Is Seidl's plan optimal for three electrons with a softened Coulomb repulsion?

On a continuous line, the unit cells from x = 0 to 12 have constant densities ρ = A 0.1, B 0.1, C 0.1, D 0.1, E 0.1, F 0.1, G 0.2, H 0.3, J 0.4, K 0.6, L 0.5, M 0.4. Pairs at distance d repel with w = 1/√(d² + 49). V is the least mean repulsion of any plan, a joint distribution of the 3 positions with density ρ.

Bounds on V are rounded outwards (lower ones down, upper ones up), and percentages come from the printed numbers. Numbers after “at least” are rounded down, and those after “within” up, as is the constant κ.

With ∫xρ = 24.3 and ∫x²ρ = 223.80, the mean d² of a pair is at most (223.80 − 590.49/3) ≈ 27.0, which would need a fixed centre of mass. As w is falling and convex in d², V ≥ 0.344.

The running totals of ρ are 0.1, 0.2, 0.3, 0.4, 0.5, 0.6, 0.8, 1.1, 1.5, 2.1, 2.6, 3. Seidl's plan puts particles where they reach t, t + 1 and t + 2, for t uniform in (0, 1), moving linearly through
t | positions | repulsion, at the unrounded positions
0 | 0, 7.67, 9.83 | 0.316
0.1 | 1, 8, 10 | 0.326
0.2 | 2, 8.25, 10.2 | 0.337
0.3 | 3, 8.5, 10.4 | 0.348
0.4 | 4, 8.75, 10.6 | 0.360
0.5 | 5, 9, 10.8 | 0.372
0.6 | 6, 9.17, 11 | 0.385
0.8 | 7, 9.5, 11.5 | 0.392
1 | 7.67, 9.83, 12 | 0.394
Integrating over t gives V ≤ 0.36573089. The plan would be optimal if w were convex in d, but w is concave below d ≈ 4.95. The tangent at d = 8.91 stays under w down to 0, and using it on that stretch makes w convex and gives V ≥ 0.35162253. The two differ because neighbours come within 1.80.

A plan on cell centres becomes a continuous one, with the same distances, when all particles slide together across their cells. This one gives V ≤ 0.36370:
probability | cells | d | repulsion, rounded
0.1 | AKK | 9, 9, 0 | 0.08771 + 0.08771 + 0.14286 = 0.31828
0.1 | BKL | 8, 9, 1 | 0.09407 + 0.08771 + 0.14142 = 0.32320
0.1 | CKL | 7, 8, 1 | 0.10102 + 0.09407 + 0.14142 = 0.33651
0.1 | DKL | 6, 7, 1 | 0.10847 + 0.10102 + 0.14142 = 0.35091
0.1 | EKL | 5, 6, 1 | 0.11625 + 0.10847 + 0.14142 = 0.36614
0.1 | FJM | 3, 6, 3 | 0.13131 + 0.10847 + 0.13131 = 0.37109
0.2 | GJM | 2, 5, 3 | 0.13736 + 0.11625 + 0.13131 = 0.38492
0.1 | HHM | 0, 4, 4 | 0.14286 + 0.12403 + 0.12403 = 0.39092
0.1 | HJL | 1, 3, 2 | 0.14142 + 0.13131 + 0.13736 = 0.41009

For a lower bound, take any plan and round each coordinate up or down at random, independently and without bias, to a mesh of spacing h. That adds a variance of h²/6 on average, so if w″ ≤ κ the repulsion rises by at most κh²/6 for each pair, or κh²/2 in all. Here w″ peaks at d² = 73.5, and κ = 0.000591 suffices. Whatever the plan, each cell's weight goes equally to its ends, giving node occupations m. So for any potential u on the nodes, the rounded plan costs at least the mesh bound, Σmu + min(repulsion − Σu), minimized over all their configurations. For h = 1, with an optimal u rounded:
x = 0, 1, 2, 3, 4, 5, 6, 7, 8, 9, 10, 11, 12: m = 0.05, 0.1, 0.1, 0.1, 0.1, 0.1, 0.15, 0.25, 0.35, 0.5, 0.55, 0.45, 0.2; u = 0, 0.01215, 0.02488, 0.03877, 0.05349, 0.06873, 0.08378, 0.09763, 0.10633, 0.10833, 0.1034, 0.09348, 0.07842
Rounded down, Σmu is 0.262777 and the minimum is 0.099315, with particles at 7, 9 and 11.

Finer meshes, with upper bounds from sliding plans across cells of side h (the best of which stands for V in gap/V), give
h | nodes | mesh bound | κh²/2, rounded up | V ≥ | V ≤ | gap/V | time
1 | 13 | 0.36209 | 0.00030 | 0.36179 | 0.36370 | 0.53% | 0.02 s
1/2 | 25 | 0.36275 | 0.00008 | 0.36267 | 0.36314 | 0.13% | 0.01 s
1/4 | 49 | 0.362900 | 0.000019 | 0.362881 | 0.362993 | 0.031% | 0.04 s
1/8 | 97 | 0.3629384 | 0.0000047 | 0.3629337 | 0.3629617 | 0.0077% | 0.1 s
1/16 | 193 | 0.3629477 | 0.0000012 | 0.3629465 | 0.3629537 | 0.0020% | 0.6 s
1/32 | 385 | 0.36295021 | 0.00000029 | 0.36294992 | 0.36295168 | 0.00048% | 4 s

In the finest mesh plan, particles can coincide, and the centre of mass has variance 0.67, against 1.4 in Seidl's. A particle's mean distance to its nearest neighbour, by its cell, is (uncertified)
cell | A | B | C | D | E | F | G | H | J | K | L | M
Seidl's plan | 7.33 | 6.62 | 5.88 | 5.12 | 4.38 | 3.58 | 2.83 | 2.25 | 1.90 | 1.98 | 1.88 | 2.00
mesh plan | 8.58 | 8.11 | 7.16 | 5.96 | 4.76 | 3.40 | 2.00 | 0.54 | 1.69 | 0.80 | 1.25 | 3.26

The best of these bounds are 0.36294992 ≤ V ≤ 0.36295168, so Seidl's plan is too high by at least 0.76%. Changing the range in w = 1/√(d² + s), and taking the better of the mesh h = 1/16 and the bounds from Seidl's plan:
s | V ≥ | V ≤ | Seidl's plan | which is
4 | 0.748856 | 0.748914 | 0.748914 | within 0.0078%, but not proved optimal
16 | 0.53506 | 0.53510 | 0.53694 | too high by at least 0.34%
121 | 0.25085 | 0.25087 | 0.25240 | too high by at least 0.60%
441 | 0.138989 | 0.138990 | 0.139442 | too high by at least 0.32%